Which parts of the repulsion open the window

Example 1: methyllithium, in 6-31G

Methyllithium (CH₃Li, SMILES [Li]C). Its nuclei are fixed at these points, in Å:
Li 0 1.546 0
C 0 −0.37 0
H3 −0.502 −0.806 −0.87
H4 −0.502 −0.806 0.87
H5 1.004 −0.806 0
We keep 8 electrons in 22 localized RHF/6-31G orbitals, and freeze 4 core electrons. Filled in Hartree–Fock: 1 = σ(Li–C), 2 = σ(C–H3), 3 = σ(C–H4), 4 = σ(C–H5). Empty: 5 = sp(Li), 6 = px(Li), 7 = pz(Li), 8 = σ*(Li–C), 9 = σ*(C–H3), 10 = σ*(C–H4), 11 = σ*(C–H5). Outer (empty, and beyond the valence shells): 12–15 = s, px, py, pz on Li; 16–19 = s, px, py, pz on C; 20 = s on H3; 21 = s on H4; 22 = s on H5.

H is the Hamiltonian in these orbitals, defined by its integrals rounded to doubles, and E₀ is its lowest singlet energy, in this finite basis and not the continuum. Energies are in millihartree, measured from the Hartree–Fock energy, rounded to −47.00208 hartree. Hartree–Fock means the solution that our iterations reach, which need not be the lowest. Bounds are proved, rounding errors included, and other numbers are only computed. The bounds are rounded outwards, and the windows between them come from the printed numbers. A solve can stop short of its optimum, usually by under 0.1 millihartree, so two solves of the same program can differ slightly.

A lower bound L comes from a semidefinite program that writes H − L as a sum of squares, plus terms that vanish at this electron number and spin. The P, Q and G conditions supply the squares O†O in which O is a sum of terms a_p a_q (P), of terms a†_p a†_q (Q), or of terms a†_p a_q and a constant (G). The T2′ condition supplies (C + u)†(C + u) + (C + v)(C + v)†, whose three-body parts cancel. Here C is a sum of cubic terms a†_p a_q a_r, and u and v are sums of single annihilators. The T1 condition supplies C†C + CC† with C a sum of terms a_p a_q a_r. For a singlet, T1 and T2′ each split by the spin of C, into a doublet and a quartet part. The quartet part of T2′ has no u or v, so it is plain T2. The dual program minimizes the energy over one- and two-electron density matrices that give the vanishing terms a zero mean and no allowed square a negative one. No real state need have these relaxed density matrices. A square's mean is a quadratic form in its coefficients, so each condition says that this form's matrix has no negative eigenvalue. To write it, we normal-order the terms with respect to Hartree–Fock, and count distinct products of spin-orbital operators as orthonormal.

In the tables of lower bounds, each row adds its own conditions to P, Q and G. T2′ there means its doublet part. Some rows restrict the index triples pqr of C, but not u and v. Occupied means filled in Hartree–Fock, and outer orbitals are the empty ones beyond the valence shells. Before the bound comes the lowest eigenvalue of the added matrix at the relaxed density matrices of P, Q and G (in the last row, of T1 and the T2 quartet at those of T2′), in thousandths. A negative eigenvalue is a violation, and any above −0.05 is shown as 0. Upper bounds come from selected-CI trial states of up to about a million determinants. For each state we try two or more choices of orbitals and starting point, suggested by a rough solve with the whole T2′ doublet, and keep the most promising. The number in brackets after each upper bound is the state's second-order perturbation correction, which estimates how far the bound is from the truth, unless the search has missed a lower state. Where a second-order correction has too many terms to sum, we estimate it from a random sample of them.

Write H as its Hartree–Fock energy plus F + V, where F is the Fock operator and V the repulsion, both normal-ordered with respect to Hartree–Fock. Without V the lower bound would be exact: the orbital energies have a gap of 300, and for any chemical potential μ in that gap, F − μ(N̂ − N) is a sum of squares, where N̂ counts the electrons and N is their number. To see what makes it inexact we now alter H, and let E₀ be the lowest singlet energy of each altered Hamiltonian.

First we replace V by λV, to see how fast each window opens. Second order (MP2) gives E₀ ≈ −102.1 λ². From the second table on, the exponent is the power of λ that the window follows since the table before, wherever both windows exceed 0.02.

At λ = 0.3, second order gives −9.2, and E₀ ≤ −9.537 (0.00).
conditions | T2′ triples | lowest eigenvalue | E₀ ≥ | window
P, Q and G alone | 0 | – | −11.046 | 1.509
T1 | – | −0.5 | −10.608 | 1.071
T2′ with at most one outer index | 5324 | −1.0 | −9.590 | 0.053
T2′ in full | 10648 | −1.1 | −9.543 | 0.006
T2′, T1 and the T2 quartet | – | 0 | −9.543 | 0.006

At λ = 0.6, second order gives −36.8, and E₀ ≤ −40.038 (0.00).
conditions | T2′ triples | lowest eigenvalue | E₀ ≥ | window | exponent
P, Q and G alone | 0 | – | −46.992 | 6.954 | 2.2
T1 | – | −2.3 | −44.945 | 4.907 | 2.2
T2′ with at most one outer index | 5324 | −5.0 | −40.377 | 0.339 | 2.7
T2′ in full | 10648 | −5.5 | −40.086 | 0.048 | –
T2′, T1 and the T2 quartet | – | 0 | −40.086 | 0.048 | –

At λ = 0.7, second order gives −50.0, and E₀ ≤ −55.553 (0.00).
conditions | T2′ triples | lowest eigenvalue | E₀ ≥ | window | exponent
P, Q and G alone | 0 | – | −65.573 | 10.020 | 2.4
T1 | – | −3.4 | −62.632 | 7.079 | 2.4
T2′ with at most one outer index | 5324 | −7.4 | −56.134 | 0.581 | 3.5
T2′ in full | 10648 | −8.2 | −55.653 | 0.100 | 4.8
T2′, T1 and the T2 quartet | – | 0 | −55.653 | 0.100 | 4.8

At λ = 1, second order gives −102.1, and E₀ ≤ −121.647 (−0.01).
conditions | T2′ triples | lowest eigenvalue | E₀ ≥ | window | exponent
P, Q and G alone | 0 | – | −146.619 | 24.972 | 2.6
T1 | – | −8.4 | −139.555 | 17.908 | 2.6
T2′ with at most one outer index | 5324 | −19.9 | −123.984 | 2.337 | 3.9
T2′ in full | 10648 | −21.7 | −122.235 | 0.588 | 5.0
T2′, T1 and the T2 quartet | – | 0 | −122.235 | 0.588 | 5.0

At λ = 1.25, second order gives −159.5, and E₀ ≤ −206.949 (−0.07).
conditions | T2′ triples | lowest eigenvalue | E₀ ≥ | window | exponent
P, Q and G alone | 0 | – | −255.521 | 48.572 | 3.0
T1 | – | −17.2 | −242.715 | 35.766 | 3.1
T2′ with at most one outer index | 5324 | −42.2 | −213.584 | 6.635 | 4.7
T2′ in full | 10648 | −45.2 | −209.267 | 2.318 | 6.1
T2′, T1 and the T2 quartet | – | 0 | −209.267 | 2.318 | 6.1

Now we go back to the true F and V, but keep only some classes of V's terms. The class (pq|rs) holds the terms that move one electron from q to p and another from s to r, and their adjoints, where f is a filled orbital and e an empty one.
- (fe|fe): double excitations.
- (fe|ef): exchange between a hole and a particle.
- (ff|ee): attraction between a hole and a particle.
- (ff|ff): scattering of two holes.
- (ee|ee): scattering of two particles.
- (ff|fe): a hole making a particle–hole pair.
- (ee|fe): a particle making a particle–hole pair.
We start from all of them. Each round tries removing each class but the double excitations, and keeps the removal that leaves the narrowest T2′ window. We never keep the attraction without both kinds of scattering, which balance it. Before each result we give the first-order change in energy, from the previous trial state. The count of electrons is for the new trial state.

Round 1.
removed | first-order change | electrons in empty orbitals | E₀ ≤ | with P, Q and G, ≥ | window | lowest T2′ eigenvalue | with T2′, ≥ | window
(fe|ef) | −42.3 | 0.476 | −208.44 (−0.05) | −259.45 | 51.01 | −45.2 | −210.79 | 2.35
(ff|ee) | 151.4 | 0.027 | −57.73 (0.00) | −59.07 | 1.34 | −0.8 | −57.95 | 0.22
(ff|ff) and (ff|ee) | 111.4 | 0.037 | −66.11 (0.00) | −70.05 | 3.94 | −1.7 | −66.32 | 0.21
(ee|ee) and (ff|ee) | 111.1 | 0.036 | −66.90 (0.00) | −70.54 | 3.64 | −1.6 | −67.12 | 0.22
(ff|fe) | 3.6 | 0.156 | −129.65 (−0.01) | −173.08 | 43.43 | −37.4 | −131.77 | 2.12
(ee|fe) | 5.3 | 0.168 | −127.71 (−0.01) | −178.52 | 50.81 | −42.0 | −130.24 | 2.53
We remove (ff|ff) and (ff|ee).

Round 2.
removed | first-order change | electrons in empty orbitals | E₀ ≤ | with P, Q and G, ≥ | window | lowest T2′ eigenvalue | with T2′, ≥ | window
(fe|ef) | −12.7 | 0.060 | −83.55 (0.00) | −88.63 | 5.08 | −2.1 | −84.00 | 0.45
(ee|ee) | −10.4 | 0.054 | −78.93 (0.00) | −91.95 | 13.02 | −7.5 | −79.05 | 0.12
(ff|fe) | 0.3 | 0.038 | −67.68 (0.00) | −72.09 | 4.41 | −1.7 | −67.87 | 0.19
(ee|fe) | 1.0 | 0.039 | −67.25 (0.00) | −71.96 | 4.71 | −1.8 | −67.45 | 0.20
We remove (ee|ee).

Round 3.
removed | first-order change | electrons in empty orbitals | E₀ ≤ | with P, Q and G, ≥ | window | lowest T2′ eigenvalue | with T2′, ≥ | window
(fe|ef) | −17.3 | 0.095 | −104.09 (0.00) | −122.06 | 17.97 | −10.5 | −104.23 | 0.14
(ff|fe) | 0.5 | 0.056 | −81.35 (0.00) | −96.96 | 15.61 | −7.9 | −81.54 | 0.19
(ee|fe) | 1.7 | 0.057 | −80.57 (0.00) | −96.60 | 16.03 | −8.1 | −80.75 | 0.18
We remove (fe|ef).

Round 4.
removed | first-order change | electrons in empty orbitals | E₀ ≤ | with P, Q and G, ≥ | window | lowest T2′ eigenvalue | with T2′, ≥ | window
(ff|fe) | 0.8 | 0.111 | −111.57 (0.00) | −134.83 | 23.26 | −11.7 | −112.09 | 0.52
(ee|fe) | 4.2 | 0.110 | −109.18 (0.00) | −133.26 | 24.08 | −12.4 | −109.61 | 0.43
We remove (ee|fe).

Last, we sort V's terms by how local they are. Put each empty orbital with the filled orbital that it has the largest exchange integral with. That gives the domains {1, 5, 7, 8, 12–16, 18}, {2, 9, 19, 20}, {3, 10, 21} and {4, 6, 11, 17, 22}, each with one pair of electrons. We keep all of F. The only terms that the last row lacks are those that transfer two electrons between domains.
terms kept | first-order change | electrons in empty orbitals | E₀ ≤ | with P, Q and G, ≥ | window | lowest T2′ eigenvalue | with T2′, ≥ | window
all four indices in one domain | – | 0.088 | −64.91 (0.00) | −65.43 | 0.52 | −3.4 | −64.95 | 0.04
also those that leave each electron in its own domain | 0.0 | 0.112 | −94.23 (0.00) | −97.06 | 2.83 | −8.0 | −94.32 | 0.09
also those that swap electrons between two domains | 4.0 | 0.121 | −94.58 (0.00) | −102.84 | 8.26 | −5.1 | −94.72 | 0.14
also those that transfer one electron in all | 2.6 | 0.138 | −114.46 (−0.01) | −133.05 | 18.59 | −12.6 | −114.91 | 0.45

Example 2: the methaniminium ion with the three bonds at N each 40° out of plane, in 6-31G

The definitions and methods carry over from above, with every symbol now referring to this example.

The methaniminium ion (CH₄N⁺, SMILES C=[NH2+]), with the three bonds at N each 40° out of plane. Its nuclei are fixed at these points, in Å:
C 0.536 0.26 0
N −0.501 −0.456 0
H3 1 0.58 −0.931
H4 1 0.58 0.931
H5 −0.855 0.238 −0.664
H6 −0.855 0.238 0.664
We keep 12 electrons in 24 localized RHF/6-31G orbitals, and freeze 4 core electrons. Filled in Hartree–Fock: 1 = σ(C–N), 2 = σ(C–H3), 3 = σ(C–H4), 4 = sp(N), 5 = σ(N–H5), 6 = σ(N–H6). Empty: 7 = π*(C–N), 8 = σ*(C–N), 9 = σ*(C–H3), 10 = σ*(C–H4), 11 = σ*(N–H5), 12 = σ*(N–H6). Outer (empty, and beyond the valence shells): 13–16 = s, px, py, pz on C; 17–20 = s, px, py, pz on N; 21 = s on H3; 22 = s on H4; 23 = s on H5; 24 = s on H6.

Energies are in millihartree, measured from the Hartree–Fock energy, rounded to −94.14986 hartree.

Write H as its Hartree–Fock energy plus F + V, where F is the Fock operator and V the repulsion, both normal-ordered with respect to Hartree–Fock. Without V the lower bound would be exact: the orbital energies have a gap of 595, and for any chemical potential μ in that gap, F − μ(N̂ − N) is a sum of squares, where N̂ counts the electrons and N is their number.

First we raise the energy of every empty orbital in F by δ, which weakens the correlation. Let E₂ be the second-order (MP2) energy. From the second table on, the exponent is the power of E₂ that the window follows since the table before, wherever both windows exceed 0.02.

At δ = 2000, E₂ = −82.0 and E₀ ≤ −84.920 (−0.02).
conditions | T2′ triples | lowest eigenvalue | E₀ ≥ | window
P, Q and G alone | 0 | – | −103.662 | 18.742
T1 | – | −1.3 | −97.356 | 12.436
T2 quartet | – | −1.1 | −93.227 | 8.307
T2′ with q and r occupied | 864 | −1.8 | −89.046 | 4.126
T2′ in full | 13824 | −3.6 | −85.006 | 0.086
T2′, T1 and the T2 quartet | – | 0 | −85.006 | 0.086

At δ = 600, E₂ = −137.9 and E₀ ≤ −147.757 (−0.18).
conditions | T2′ triples | lowest eigenvalue | E₀ ≥ | window | exponent
P, Q and G alone | 0 | – | −183.625 | 35.868 | 1.2
T1 | – | −4.4 | −171.376 | 23.619 | 1.2
T2 quartet | – | −3.9 | −165.636 | 17.879 | 1.5
T2′ with q and r occupied | 864 | −6.3 | −161.710 | 13.953 | 2.3
T2′ in full | 13824 | −11.8 | −148.297 | 0.540 | 3.5
T2′, T1 and the T2 quartet | – | 0 | −148.297 | 0.540 | 3.5

At δ = 300, E₂ = −162.3 and E₀ ≤ −177.188 (−0.48).
conditions | T2′ triples | lowest eigenvalue | E₀ ≥ | window | exponent
P, Q and G alone | 0 | – | −222.676 | 45.488 | 1.5
T1 | – | −6.8 | −207.390 | 30.202 | 1.5
T2 quartet | – | −5.8 | −201.398 | 24.210 | 1.9
T2′ with q and r occupied | 864 | −9.3 | −198.786 | 21.598 | 2.7
T2′ in full | 13824 | −17.6 | −178.382 | 1.194 | 4.9
T2′, T1 and the T2 quartet | – | 0 | −178.382 | 1.194 | 4.9

At δ = 0, E₂ = −198.3 and E₀ ≤ −226.129 (−0.85).
conditions | T2′ triples | lowest eigenvalue | E₀ ≥ | window | exponent
P, Q and G alone | 0 | – | −289.427 | 63.298 | 1.6
T1 | – | −11.0 | −269.430 | 43.301 | 1.8
T2 quartet | – | −9.1 | −263.639 | 37.510 | 2.2
T2′ with q and r occupied | 864 | −14.1 | −265.173 | 39.044 | 3.0
T2′ in full | 13824 | −30.3 | −228.666 | 2.537 | 3.8
T2′, T1 and the T2 quartet | – | −0.1 | −228.666 | 2.537 | 3.8

At δ = −100, E₂ = −214.7 and E₀ ≤ −252.868 (−1.2).
conditions | T2′ triples | lowest eigenvalue | E₀ ≥ | window | exponent
P, Q and G alone | 0 | – | −327.269 | 74.401 | 2.0
T1 | – | −14.1 | −305.171 | 52.303 | 2.4
T2 quartet | – | −13.0 | −299.770 | 46.902 | 2.8
T2′ with q and r occupied | 864 | −17.7 | −304.156 | 51.288 | 3.4
T2′ in full | 13824 | −40.4 | −256.713 | 3.845 | 5.2
T2′, T1 and the T2 quartet | – | −0.5 | −256.712 | 3.844 | 5.2

Now we go back to the true F and V, but keep only some classes of V's terms.
We start from all of them.

Round 1.
removed | first-order change | electrons in empty orbitals | E₀ ≤ | with P, Q and G, ≥ | window | lowest T2′ eigenvalue | with T2′, ≥ | window
(fe|ef) | −88.3 | 0.815 | −417.88 (−2.9) | −579.72 | 161.84 | −111.2 | −429.49 | 11.61
(ff|ee) | 276.0 | 0.045 | −109.82 (−0.05) | −114.02 | 4.20 | −1.1 | −110.54 | 0.72
(ff|ff) and (ff|ee) | 203.5 | 0.059 | −125.18 (−0.16) | −135.82 | 10.64 | −2.5 | −125.97 | 0.79
(ee|ee) and (ff|ee) | 200.6 | 0.060 | −126.48 (−0.09) | −136.29 | 9.81 | −2.4 | −127.26 | 0.78
(ff|fe) | 11.4 | 0.232 | −234.64 (−1.0) | −352.23 | 117.59 | −67.9 | −241.37 | 6.73
(ee|fe) | 15.5 | 0.233 | −231.64 (−0.89) | −351.81 | 120.17 | −69.6 | −238.39 | 6.75
We remove (ff|ee).

Round 2.
removed | first-order change | electrons in empty orbitals | E₀ ≤ | with P, Q and G, ≥ | window | lowest T2′ eigenvalue | with T2′, ≥ | window
(fe|ef) | −21.3 | 0.072 | −138.63 (−0.08) | −144.66 | 6.03 | −1.3 | −140.10 | 1.47
(ff|ff) | −13.2 | 0.059 | −125.18 (−0.16) | −135.82 | 10.64 | −2.5 | −125.97 | 0.79
(ee|ee) | −14.2 | 0.060 | −126.48 (−0.09) | −136.29 | 9.81 | −2.4 | −127.26 | 0.78
(ff|fe) | 0.9 | 0.045 | −111.23 (−0.06) | −116.07 | 4.84 | −1.1 | −111.94 | 0.71
(ee|fe) | 1.8 | 0.045 | −110.75 (−0.06) | −115.73 | 4.98 | −1.1 | −111.43 | 0.68
We remove (ee|fe).

Last, we sort V's terms by how local they are. Put each empty orbital with the filled orbital that it has the largest exchange integral with. That gives the domains {1, 8, 15, 18}, {2, 9, 13, 14, 16, 21}, {3, 10, 22}, {4, 7, 17, 19}, {5, 11, 20, 23} and {6, 12, 24}, each with one pair of electrons.
terms kept | first-order change | electrons in empty orbitals | E₀ ≤ | with P, Q and G, ≥ | window | lowest T2′ eigenvalue | with T2′, ≥ | window
all four indices in one domain | – | 0.106 | −96.69 (0.00) | −97.56 | 0.87 | −14.3 | −96.72 | 0.03
also those that leave each electron in its own domain | −0.2 | 0.150 | −149.03 (−0.02) | −156.90 | 7.87 | −18.1 | −149.31 | 0.28
also those that swap electrons between two domains | 7.0 | 0.155 | −147.69 (−0.03) | −163.63 | 15.94 | −12.9 | −148.08 | 0.39
also those that transfer one electron in all | 1.0 | 0.218 | −207.91 (−0.58) | −270.49 | 62.58 | −32.2 | −210.22 | 2.31

Example 3: protonated hydrogen cyanide with its C–N–H4 angle at 75°, in 6-31G

The definitions and methods carry over from above, with every symbol now referring to this example.

Protonated hydrogen cyanide (CH₂N⁺, SMILES C#[NH+]), with its C–N–H4 angle set to 75°. Its nuclei are fixed at these points, in Å:
C −0.036 0.518 0
N −0.101 −0.613 0
H3 0.026 1.591 0
H4 0.894 −0.407 0
We keep 10 electrons in 20 localized RHF/6-31G orbitals, and freeze 4 core electrons. Filled in Hartree–Fock: 1 = σ(C–N), 2 = πz(C–N), 3 = σ(C–N–H4), 4 = σ(C–H3), 5 = sp(N). Empty: 6 = π*(C–N), 7 = πz*(C–N), 8 = σ*(C–N), 9 = σ*(C–H3), 10 = σ*(N–H4). Outer (empty, and beyond the valence shells): 11–14 = s, px, py, pz on C; 15–18 = s, px, py, pz on N; 19 = s on H3; 20 = s on H4.

Energies are in millihartree, measured from the Hartree–Fock energy, rounded to −92.99196 hartree.

Write H as its Hartree–Fock energy plus F + V, where F is the Fock operator and V the repulsion, both normal-ordered with respect to Hartree–Fock. Without V the lower bound would be exact: the orbital energies have a gap of 694, and for any chemical potential μ in that gap, F − μ(N̂ − N) is a sum of squares, where N̂ counts the electrons and N is their number.

First we raise the energy of every empty orbital in F by δ, which weakens the correlation. Let E₂ be the second-order (MP2) energy. From the second table on, the exponent is the power of E₂ that the window follows since the table before, wherever both windows exceed 0.02.

At δ = 2000, E₂ = −78.7 and E₀ ≤ −79.568 (0.00).
conditions | T2′ triples | lowest eigenvalue | E₀ ≥ | window
P, Q and G alone | 0 | – | −94.051 | 14.483
T1 | – | −1.3 | −88.796 | 9.228
T2′ with q and r occupied | 500 | −1.4 | −83.058 | 3.490
T2′ in full | 8000 | −3.0 | −79.623 | 0.055
T2′, T1 and the T2 quartet | – | 0 | −79.623 | 0.055

At δ = 600, E₂ = −134.3 and E₀ ≤ −138.465 (−0.01).
conditions | T2′ triples | lowest eigenvalue | E₀ ≥ | window | exponent
P, Q and G alone | 0 | – | −166.558 | 28.093 | 1.2
T1 | – | −4.5 | −156.390 | 17.925 | 1.2
T2′ with q and r occupied | 500 | −4.9 | −150.134 | 11.669 | 2.3
T2′ in full | 8000 | −10.1 | −138.808 | 0.343 | 3.4
T2′, T1 and the T2 quartet | – | 0 | −138.808 | 0.343 | 3.4

At δ = 150, E₂ = −176.1 and E₀ ≤ −186.446 (−0.05).
conditions | T2′ triples | lowest eigenvalue | E₀ ≥ | window | exponent
P, Q and G alone | 0 | – | −228.138 | 41.692 | 1.5
T1 | – | −9.2 | −213.570 | 27.124 | 1.5
T2′ with q and r occupied | 500 | −10.0 | −209.602 | 23.156 | 2.5
T2′ in full | 8000 | −20.0 | −187.433 | 0.987 | 3.9
T2′, T1 and the T2 quartet | – | 0 | −187.433 | 0.987 | 3.9

At δ = 0, E₂ = −197.4 and E₀ ≤ −213.424 (−0.11).
conditions | T2′ triples | lowest eigenvalue | E₀ ≥ | window | exponent
P, Q and G alone | 0 | – | −263.849 | 50.425 | 1.7
T1 | – | −13.1 | −246.922 | 33.498 | 1.8
T2′ with q and r occupied | 500 | −13.7 | −245.320 | 31.896 | 2.8
T2′ in full | 8000 | −27.4 | −215.088 | 1.664 | 4.6
T2′, T1 and the T2 quartet | – | −0.2 | −215.088 | 1.664 | 4.6

At δ = −100, E₂ = −215.1 and E₀ ≤ −238.561 (−0.17).
conditions | T2′ triples | lowest eigenvalue | E₀ ≥ | window | exponent
P, Q and G alone | 0 | – | −297.633 | 59.072 | 1.8
T1 | – | −17.9 | −278.850 | 40.289 | 2.1
T2′ with q and r occupied | 500 | −17.6 | −280.050 | 41.489 | 3.1
T2′ in full | 8000 | −35.4 | −241.205 | 2.644 | 5.4
T2′, T1 and the T2 quartet | – | −0.3 | −241.205 | 2.644 | 5.4

Now we go back to the true F and V, but keep only some classes of V's terms.
We start from the double excitations alone. Each round tries adding each other class, and keeps the addition that leaves the narrowest T2′ window.

Round 1.
added | first-order change | electrons in empty orbitals | E₀ ≤ | with P, Q and G, ≥ | window | lowest T2′ eigenvalue | with T2′, ≥ | window
nothing, so (fe|fe) alone | – | 0.157 | −196.39 (−0.01) | −231.27 | 34.88 | −14.2 | −196.48 | 0.09
(fe|ef) | 96.8 | 0.075 | −136.18 (0.00) | −159.64 | 23.46 | −9.1 | −136.36 | 0.18
(ff|ee), (ff|ff) and (ee|ee) | −94.6 | 0.744 | −404.91 (−0.05) | −532.61 | 127.70 | −120.5 | −409.48 | 4.57
(ff|ff) | 50.1 | 0.098 | −158.84 (0.00) | −169.49 | 10.65 | −2.8 | −160.02 | 1.18
(ee|ee) | 54.8 | 0.095 | −155.88 (0.00) | −166.54 | 10.66 | −2.6 | −157.00 | 1.12
(ff|fe) | 0.0 | 0.184 | −207.21 (−0.05) | −257.92 | 50.71 | −22.4 | −208.06 | 0.85
(ee|fe) | 0.0 | 0.201 | −215.07 (−0.07) | −267.56 | 52.49 | −21.1 | −216.32 | 1.25
We add (fe|ef).

Round 2.
added | first-order change | electrons in empty orbitals | E₀ ≤ | with P, Q and G, ≥ | window | lowest T2′ eigenvalue | with T2′, ≥ | window
(ff|ee), (ff|ff) and (ee|ee) | −43.0 | 0.182 | −203.46 (−0.02) | −252.36 | 48.90 | −26.1 | −204.90 | 1.44
(ff|ff) | 24.0 | 0.053 | −116.66 (0.00) | −124.07 | 7.41 | −2.2 | −117.05 | 0.39
(ee|ee) | 26.0 | 0.052 | −115.20 (0.00) | −122.81 | 7.61 | −2.0 | −115.59 | 0.39
(ff|fe) | 0.0 | 0.081 | −139.86 (−0.02) | −169.47 | 29.61 | −10.7 | −140.30 | 0.44
(ee|fe) | 0.0 | 0.084 | −142.05 (−0.02) | −171.65 | 29.60 | −10.8 | −142.48 | 0.43
We add (ff|ff).

Round 3.
added | first-order change | electrons in empty orbitals | E₀ ≤ | with P, Q and G, ≥ | window | lowest T2′ eigenvalue | with T2′, ≥ | window
(ff|ee) and (ee|ee) | −47.4 | 0.182 | −203.46 (−0.02) | −252.36 | 48.90 | −26.1 | −204.90 | 1.44
(ee|ee) | 17.8 | 0.040 | −101.49 (0.00) | −104.57 | 3.08 | −0.9 | −101.91 | 0.42
(ff|fe) | 0.0 | 0.056 | −118.95 (−0.01) | −127.69 | 8.74 | −2.3 | −119.46 | 0.51
(ee|fe) | 0.0 | 0.058 | −120.46 (−0.01) | −129.45 | 8.99 | −2.5 | −121.04 | 0.58
We add (ee|ee).

Last, we sort V's terms by how local they are. Put each empty orbital with the filled orbital that it has the largest exchange integral with. That gives the domains {1, 8}, {2, 7, 14, 18}, {3, 6, 10, 12, 16, 20}, {4, 9, 11, 13, 19} and {5, 15, 17}, each with one pair of electrons.
terms kept | first-order change | electrons in empty orbitals | E₀ ≤ | with P, Q and G, ≥ | window | lowest T2′ eigenvalue | with T2′, ≥ | window
all four indices in one domain | – | 0.113 | −82.08 (0.00) | −82.50 | 0.42 | −5.1 | −82.10 | 0.02
also those that leave each electron in its own domain | −0.2 | 0.140 | −153.84 (0.00) | −160.77 | 6.93 | −14.9 | −154.07 | 0.23
also those that swap electrons between two domains | 10.6 | 0.155 | −152.97 (0.00) | −169.42 | 16.45 | −12.9 | −153.36 | 0.39
also those that transfer one electron in all | −2.3 | 0.194 | −194.73 (−0.05) | −233.23 | 38.50 | −19.4 | −196.01 | 1.28

Example 4: the methaniminium ion with its H3–C–N–H5 dihedral at 30°, in 6-31+G

The definitions and methods carry over from above, with every symbol now referring to this example.

The methaniminium ion (CH₄N⁺, SMILES C=[NH2+]), turned about its C–N bond so that the dihedral H3–C–N–H5 is 30° (from 0°). Its nuclei are fixed at these points, in Å:
C 0 0 0.665
N 0 0 −0.595
H3 0.223 0.904 1.229
H4 −0.223 −0.904 1.229
H5 −0.241 0.833 −1.14
H6 0.241 −0.833 −1.14
We keep 12 electrons in 32 localized RHF/6-31+G orbitals, and freeze 4 core electrons. Filled in Hartree–Fock: 1 = σ(C–N), 2 = π(C–N), 3 = σ(C–H3), 4 = σ(C–H4), 5 = σ(N–H5), 6 = σ(N–H6). Empty: 7 = σ*(C–N), 8 = π*(C–N), 9 = σ*(C–H3), 10 = σ*(C–H4), 11 = σ*(N–H5), 12 = σ*(N–H6). Outer (empty, and beyond the valence shells): 13–20 = s, s′, px, py, pz, px′, py′, pz′ on C; 21–28 = s, s′, px, py, pz, px′, py′, pz′ on N; 29 = s on H3; 30 = s on H4; 31 = s on H5; 32 = s on H6.

Energies are in millihartree, measured from the Hartree–Fock energy, rounded to −94.32810 hartree. Where a solve falls just short of another with the same or fewer conditions, we may give the higher bound for both.

Write H as its Hartree–Fock energy plus F + V, where F is the Fock operator and V the repulsion, both normal-ordered with respect to Hartree–Fock. Without V the lower bound would be exact: the orbital energies have a gap of 578, and for any chemical potential μ in that gap, F − μ(N̂ − N) is a sum of squares, where N̂ counts the electrons and N is their number.

First we replace V by λV, to see how fast each window opens. Second order (MP2) gives E₀ ≈ −193.1 λ². From the second table on, the exponent is the power of λ that the window follows since the table before, wherever both windows exceed 0.02.

At λ = 0.2, second order gives −7.7, and E₀ ≤ −7.853 (0.00).
conditions | T2′ triples | lowest eigenvalue | E₀ ≥ | window
P, Q and G alone | 0 | – | −9.403 | 1.550
T1 | – | −0.2 | −8.917 | 1.064
T2 quartet | – | −0.3 | −8.530 | 0.677
T2′ with at least one index occupied | 15192 | −0.6 | −7.872 | 0.019
T2′ in full | 32768 | −0.6 | −7.856 | 0.003
T2′, T1 and the T2 quartet | – | 0 | −7.856 | 0.003

At λ = 0.6, second order gives −69.5, and E₀ ≤ −74.164 (−0.06).
conditions | T2′ triples | lowest eigenvalue | E₀ ≥ | window | exponent
P, Q and G alone | 0 | – | −90.634 | 16.470 | 2.2
T1 | – | −2.8 | −85.385 | 11.221 | 2.1
T2 quartet | – | −3.1 | −82.370 | 8.206 | 2.3
T2′ with at least one index occupied | 15192 | −7.5 | −74.558 | 0.394 | –
T2′ in full | 32768 | −7.5 | −74.348 | 0.184 | –
T2′, T1 and the T2 quartet | – | 0 | −74.347 | 0.183 | –

At λ = 0.75, second order gives −108.6, and E₀ ≤ −118.820 (−0.18).
conditions | T2′ triples | lowest eigenvalue | E₀ ≥ | window | exponent
P, Q and G alone | 0 | – | −146.679 | 27.859 | 2.4
T1 | – | −4.9 | −137.935 | 19.115 | 2.4
T2 quartet | – | −5.2 | −133.567 | 14.747 | 2.6
T2′ with at least one index occupied | 15192 | −12.9 | −119.872 | 1.052 | 4.4
T2′ in full | 32768 | −13.0 | −119.341 | 0.521 | 4.7
T2′, T1 and the T2 quartet | – | 0 | −119.341 | 0.521 | 4.7

At λ = 1, second order gives −193.1, and E₀ ≤ −222.462 (−1.2).
conditions | T2′ triples | lowest eigenvalue | E₀ ≥ | window | exponent
P, Q and G alone | 0 | – | −280.314 | 57.852 | 2.5
T1 | – | −10.6 | −263.183 | 40.721 | 2.6
T2 quartet | – | −10.4 | −256.906 | 34.444 | 2.9
T2′ with at least one index occupied | 15192 | −27.0 | −226.978 | 4.516 | 5.1
T2′ in full | 32768 | −27.4 | −225.006 | 2.544 | 5.5
T2′, T1 and the T2 quartet | – | 0 | −225.006 | 2.544 | 5.5

At λ = 1.2, second order gives −278.1, and E₀ ≤ −339.391 (−2.8).
conditions | T2′ triples | lowest eigenvalue | E₀ ≥ | window | exponent
P, Q and G alone | 0 | – | −434.562 | 95.171 | 2.7
T1 | – | −15.9 | −408.265 | 68.874 | 2.9
T2 quartet | – | −14.9 | −402.442 | 63.051 | 3.3
T2′ with at least one index occupied | 15192 | −43.8 | −351.083 | 11.692 | 5.2
T2′ in full | 32768 | −45.0 | −346.080 | 6.689 | 5.3
T2′, T1 and the T2 quartet | – | −0.2 | −346.078 | 6.687 | 5.3

Now we go back to the true F and V, but keep only some classes of V's terms.
We start from the double excitations alone. Each round tries adding each other class, and keeps the addition that leaves the narrowest T2′ window.

Round 1.
added | first-order change | electrons in empty orbitals | E₀ ≤ | with P, Q and G, ≥ | window | lowest T2′ eigenvalue | with T2′, ≥ | window
nothing, so (fe|fe) alone | – | 0.138 | −191.74 (−0.20) | −231.42 | 39.68 | −14.3 | −191.97 | 0.23
(fe|ef) | 71.6 | 0.077 | −143.15 (−0.10) | −171.26 | 28.11 | −9.3 | −143.39 | 0.24
(ff|ee), (ff|ff) and (ee|ee) | −84.2 | 0.536 | −358.73 (−0.88) | −474.21 | 115.48 | −82.9 | −362.88 | 4.15
(ff|ff) | 43.8 | 0.090 | −157.77 (−0.07) | −169.17 | 11.40 | −2.8 | −158.91 | 1.14
(ee|ee) | 47.0 | 0.089 | −155.60 (−0.08) | −167.68 | 12.08 | −2.8 | −156.65 | 1.05
(ff|fe) | 0.0 | 0.168 | −204.31 (−0.43) | −267.21 | 62.90 | −24.5 | −205.85 | 1.54
(ee|fe) | 0.0 | 0.177 | −209.19 (−0.44) | −276.85 | 67.66 | −27.3 | −211.10 | 1.91
We add (fe|ef).

Round 2.
added | first-order change | electrons in empty orbitals | E₀ ≤ | with P, Q and G, ≥ | window | lowest T2′ eigenvalue | with T2′, ≥ | window
(ff|ee), (ff|ff) and (ee|ee) | −45.2 | 0.186 | −213.51 (−0.62) | −269.55 | 56.04 | −26.1 | −215.42 | 1.91
(ff|ff) | 24.9 | 0.055 | −122.79 (−0.05) | −131.38 | 8.59 | −2.2 | −123.27 | 0.48
(ee|ee) | 26.7 | 0.054 | −121.39 (−0.05) | −130.63 | 9.24 | −2.2 | −121.86 | 0.47
(ff|fe) | 0.0 | 0.085 | −147.68 (−0.24) | −185.58 | 37.90 | −11.9 | −148.36 | 0.68
(ee|fe) | 0.0 | 0.087 | −149.33 (−0.23) | −188.27 | 38.94 | −12.3 | −150.03 | 0.70
We add (ee|ee).

Round 3.
added | first-order change | electrons in empty orbitals | E₀ ≤ | with P, Q and G, ≥ | window | lowest T2′ eigenvalue | with T2′, ≥ | window
(ff|ee) and (ff|ff) | −50.2 | 0.186 | −213.51 (−0.62) | −269.55 | 56.04 | −26.1 | −215.42 | 1.91
(ff|ff) | 16.8 | 0.041 | −106.99 (−0.03) | −110.61 | 3.62 | −1.0 | −107.47 | 0.48
(ff|fe) | 0.0 | 0.058 | −124.39 (−0.12) | −136.09 | 11.70 | −2.6 | −125.04 | 0.65
(ee|fe) | 0.0 | 0.059 | −125.24 (−0.11) | −136.22 | 10.98 | −2.4 | −125.89 | 0.65
We add (ff|ff).

Last, we sort V's terms by how local they are. Put each empty orbital with the filled orbital that it has the largest exchange integral with. That gives the domains {1, 7, 17, 28}, {2, 8, 15, 18, 21, 23, 26}, {3, 9, 13, 14, 16, 19, 20, 29}, {4, 10, 30}, {5, 11, 22, 24, 25, 27, 31} and {6, 12, 32}, each with one pair of electrons.
terms kept | first-order change | electrons in empty orbitals | E₀ ≤ | with P, Q and G, ≥ | window | lowest T2′ eigenvalue | with T2′, ≥ | window
all four indices in one domain | – | 0.145 | −106.27 (0.00) | −107.03 | 0.76 | −7.6 | −106.30 | 0.03
also those that leave each electron in its own domain | 0.0 | 0.178 | −170.60 (−0.05) | −177.86 | 7.26 | −13.6 | −170.89 | 0.29
also those that swap electrons between two domains | 10.5 | 0.205 | −171.60 (−0.06) | −190.20 | 18.60 | −13.5 | −172.05 | 0.45
also those that transfer one electron in all | 7.7 | 0.221 | −210.46 (−0.70) | −260.25 | 49.79 | −21.6 | −212.34 | 1.88